Closed-walk bounds for the Γ-matrix Kitaev model on a five-coordinated tetragonal net, K = (3, 1, 3)

Spins 3/2, each with five anticommuting Hermitian matrices Γ that square to 1, sit on an infinite five-coordinated tetragonal net. Its 3D cell has four sites (A1 to A4), and A3(−1,0,0) is A3 shifted by (−1,0,0) cells. Each cell's ten bonds form three symmetry classes:
class 1, K₁ = 3: A1–A2, A3–A4 (making dimers)
class 2, K₂ = 1: A1–A3(−1,0,0), A1–A4(−1,−1,−1), A2–A3(0,1,0), A2–A4(0,0,−1) (making squares)
class 3, K₃ = 3: A1–A3(−1,0,−1), A1–A4, A2–A3, A2–A4(−1,0,−1) (making chains)
A site uses a different Γ for each of its bonds in H = Σ K ΓᵢΓⱼ. Bound the ground-state energy per site, e, without assuming a flux sector.

Bounds are rounded outwards (lower ones down, upper ones up). Gaps come from the printed bounds.

Kitaev's mapping turns H into free Majorana fermions with conserved bond signs uᵢⱼ = −uⱼᵢ = ±1. For the best signs, e = −⟨|ε|⟩/2, averaged over the eigenvalues ε of Mᵢⱼ = iKuᵢⱼ. Row sums show |ε| ≤ 11. The moments μₙ = ⟨εⁿ⟩ count closed walks, and odd loops cancel against their reverses. Let w₁, w₂, w₃ be the mean product of iu around these loops, from −1 (π flux) to 1:
w₁: A1–A2–A3–A4, two squares a cell
w₂: A1–A3(−1,0,0)–A2(−1,−1,0)–A4(−1,−1,−1), one square a cell
w₃: A1–A4–A3–A2–A4(−1,0,−1)–A3(−1,0,−1), two hexagons a cell
With ΣK² = 29 at A1,
  μ₂ = 29
  μ₄ = 1437 + 324w₁ + 2w₂
  μ₆ = 83693 + 38880w₁ + 336w₂ + 4374w₃
  μ₈ = 5316291 + 3670272w₁ + 40448w₂ + 752328w₃ + 178524v
where −1 ≤ v ≤ 1 averages the 95 further loops a cell that 8 steps can trace.

Cauchy–Schwarz gives e ≥ −√μ₂/2 ≥ −2.6926. An even polynomial that touches t = |ε| from above at 4 and 7 uses more:
  116816 + 13605t² − 158t⁴ + t⁶ − 74536t = (t − 4)²(t − 7)²(149 + 22t + t²) ≥ 0.
Averaging gives 74536⟨|ε|⟩ ≤ 368008 − 12312w₁ + 20w₂ + 4374w₃, which is at most 384714, at w₁ = −1, w₂ = 1 and w₃ = 1. So e ≥ −17487/6776 > −2.5808.

For a trial sector, take u = 1 along each bond as listed, but −1 on A1–A3(−1,0,0), A2–A4(−1,0,−1), A1(0,0,1)–A2(0,0,1), A1(0,0,1)–A4(−1,−1,0) and A2(0,0,1)–A3(0,0,1), repeated by (1,0,1), (1,0,−1) and (0,1,0). Then w₁ = −1, w₂ = −1 and w₃ = 1, and this sector has μ₄ = 1111 and μ₆ = 48851. Hölder's inequality gives e ≤ −√(μ₂³/μ₄)/2 ≤ −2.3426, and polynomials under |ε| of degree 8 and 32 give −2.5320 and −2.5729. An uncertified band sum is −2.5730.

Any even polynomial above |ε| on [0, 11] bounds e from below once every loop is given its worst flux. A linear program picks one of each degree, and Sturm's theorem checks it. The last two columns describe the uncertified optimum, and like the gap they use the loop relations.
degree | loop types | e ≥ | with loop relations | relative gap to −2.5729 | touches at t | w₁, w₂, w₃
2 | 0 | −2.6926 | −2.6926 | 4.7% | 5.4 | –
4 | 2 | −2.6439 | −2.6439 | 2.8% | 5.1, 11.0 | −1, −1
6 | 3 | −2.5805 | −2.5805 | 0.30% | 3.8, 6.9 | −1, 1, 1
8 | 21 | −2.5805 | −2.5779 | 0.19% | 3.7, 6.8, 11.0 | −1, 1, 1
10 | 126 | −2.5805 | −2.5739 | 0.039% | 3.4, 5.9, 7.3 | −1, −1, 1
The 2276 loop relations at degree 10 are among the linear inequalities that follow when two loops' signs fix that of a third.

The best lower bound is the table's entry for degree 10 with loop relations, from a separate polynomial that isn't printed. So −2.5739 ≤ e ≤ −2.5729. At degree 10 with the loop relations, w₁ ≥ −0.98 would force e ≥ −2.5719, so over 99% of those squares have π flux; and w₃ ≤ 0.98 would force e ≥ −2.5722, so over 99% of those hexagons have zero flux.